One proton and two neutrons in the 0g9/2 shell with a delta force: bounds on the lowest I = 17/2, T = 1/2 level

One proton and two neutrons occupy one j = 9/2 orbit, a finite basis of 20 states, as in the simplest model of ⁸³Nb on a ⁸⁰Zr core. In MeV,
H = −2 n₀ − 1.03 n₁ − 0.48 n₂ − 0.45 n₃ − 0.25 n₄ − 0.36 n₅ − 0.15 n₆ − 0.4 n₇ − 0.08 n₈ − 0.73 n₉,
where n_J counts the pairs of angular momentum J = 0, …, 9 (isospin 1 for even J, 0 for odd). The pair energies are those of an attractive contact force, scaled and rounded. Bound E, the lowest of the two levels with total spin I = 17/2 and isospin T = 1/2.

Bounds are rounded outwards (lower ones down, upper ones up), and the certificate's collected terms down. Gaps and percentages come from the printed numbers.

⟨H⟩ depends only on the mean n_J ≥ 0, so minimizing it under any conditions that every state obeys bounds E from below. There are 3·2/2 = 3 pairs, so E ≥ 3·(−2) = −6. Written as a sum over pairs, T² fixes Y = n₀ + n₂ + n₄ + n₆ + n₈ at T(T + 1)/2 + 3·3·1/8 = 3/2. Likewise I² fixes X = 2 n₁ + 6 n₂ + 12 n₃ + 20 n₄ + 30 n₅ + 42 n₆ + 56 n₇ + 72 n₈ + 90 n₉ at I(I + 1) + 3·1·j(j + 1) = 323/4 + 297/4 = 155. These sum rules give −3.57, at n₀ = 11/9, n₈ = 5/18 and n₉ = 3/2.

The square of the rank-k multipole operator (k = 2, …, 9) can't be negative. Recoupled into pairs, it is G_k = 3 + 2 Σ R_k(J) n_J ≥ 0, with R_k(J) = −10(−1)^J{9/2 9/2 J; 9/2 9/2 k} (a 6j symbol). The isovector one (k ≥ 1) is G′_k = 9 + 2 (Σ_(J even) − 3 Σ_(J odd)) R_k(J) n_J ≥ 0. The SO(5) quasi-spin Casimir gives n₀ = [(3 − v)(23 − v)/4 + t(t + 1) − 3/4]/10 at seniority v and reduced isospin t. State counting allows (v, t) = (3, 1/2), so n₀ = 0.

Of these 18 inequalities the minimum violates two. Each step imposes the violated one that raises the bound most. Bounds come from the unrounded minima.
1. Imposing n₀ ≤ 0 gives E ≥ −1.75, at n₂ = 4/3, n₈ = 1/6 and n₉ = 3/2. In its place, G′₁ (which was −0.56) would give −3.49.
2. G′₁ = 9 − (198 n₀ − 570 n₁ + 174 n₂ − 450 n₃ + 118 n₄ − 234 n₅ + 30 n₆ + 78 n₇ − 90 n₈ + 486 n₉)/99 is −5/9 there. Imposing G′₁ ≥ 0 gives E ≥ −1.74, at n₁ ≈ 0.0391, n₂ = 41/32, n₈ = 7/32 and n₉ ≈ 1.46.
Now all 18 hold. For a certificate, subtract the conditions with rounded multipliers, collect terms, and give all 3 pairs the lowest coefficient:
H ≥ H − 1.5 (−n₀) − 0.016 G′₁ − 0.65 (Y − 3/2) − 0.0054 (X − 155)
≥ 1.668 − 1.118 n₀ − 1.133 n₁ − 1.135 n₂ − 0.588 n₃ − 0.989 n₄ − 0.560 n₅ − 1.022 n₆ − 0.690 n₇ − 1.134 n₈ − 1.138 n₉
≥ 1.668 − 3·1.138 ≥ −1.75. The unrounded certificate, which isn't printed, proves the stronger −1.74.
Leaving out one group at a time, the linear program falls to −3.49 without seniority and to −1.75 without the G′_k, and can spare the even-rank G_k or the odd-rank G_k.

Trial states in this sector bound E from above. One of greatest G₂, with n_J ≈ 0, 0, 0, 0, 0.90, 0.31, 0.51, 0.22, 0.09, 0.98, gives E ≤ −1.21. The best I = 17/2, T = 1/2 vector in 9 determinants (8 ms), with n_J ≈ 0, 0, 0, 0, 0.85, 0.35, 0.60, 0.15, 0.06, 1.00, gives E ≤ −1.22. The best vector's excess of 0.53 MeV over −1.75 comes from the certificate's terms (multiplier times value in the unrounded state), led by 0.578·0.349 for n₅ (38%), 0.149·0.847 for n₄ (24%), 0.116·0.595 for n₆ (13%), 0.448·0.152 for n₇ (13%) and 0.016·3.66 for G′₁ (11%). The other 1% is rounding.

For O of the form a†a†a† (T1) or a†a†a (T2), the three-body terms of O†O + OO† ≥ 0 cancel, which leaves 49 matrix conditions on the n_J, of size ≤ 10. Step 2 violates four, above all T2 at rank 7/2 and isospin 3/2. That one implies 21 n₀ + 140 n₁ + 25 n₂ + 122 n₃ + 35 n₄ + 81 n₅ + 48 n₆ + 34 n₇ + 70 n₈ − 47 n₉ ≥ 0, where step 2 has −16, and this cut alone gives −1.73. With all 49, a minimum (uncertified) has n_J ≈ 0, 0.11, 1.18, 0.00, 0.00, 0.00, 0.00, 0.00, 0.32, 1.39.
conditions | E ≥ | gap | time
sum rules | −3.57 | 122% | <1 ms
linear program | −1.74 | 27% | 2 ms
+ T1 | −1.74 | 27% | 40 ms
+ T2 | −1.73 | 27% | 80 ms
Gaps to the upper bound are shares of the 1.92 MeV spread of the pair energies. So −1.73 ≤ E ≤ −1.22 MeV, with the lower bound from the T2 row, whose own certificate isn't printed.

For 3 nucleons and I = 17/2, each isospin has its own value of Y, and so its own two lower bounds and upper bound:
T | levels | linear program | + T1, T2 | E ≤
1/2 | 2 | −1.74 | −1.73 | −1.22
3/2 | 1 | −0.61 | −0.58 | −0.42
This proves that T = 1/2 lies lowest, by at least 0.64 MeV.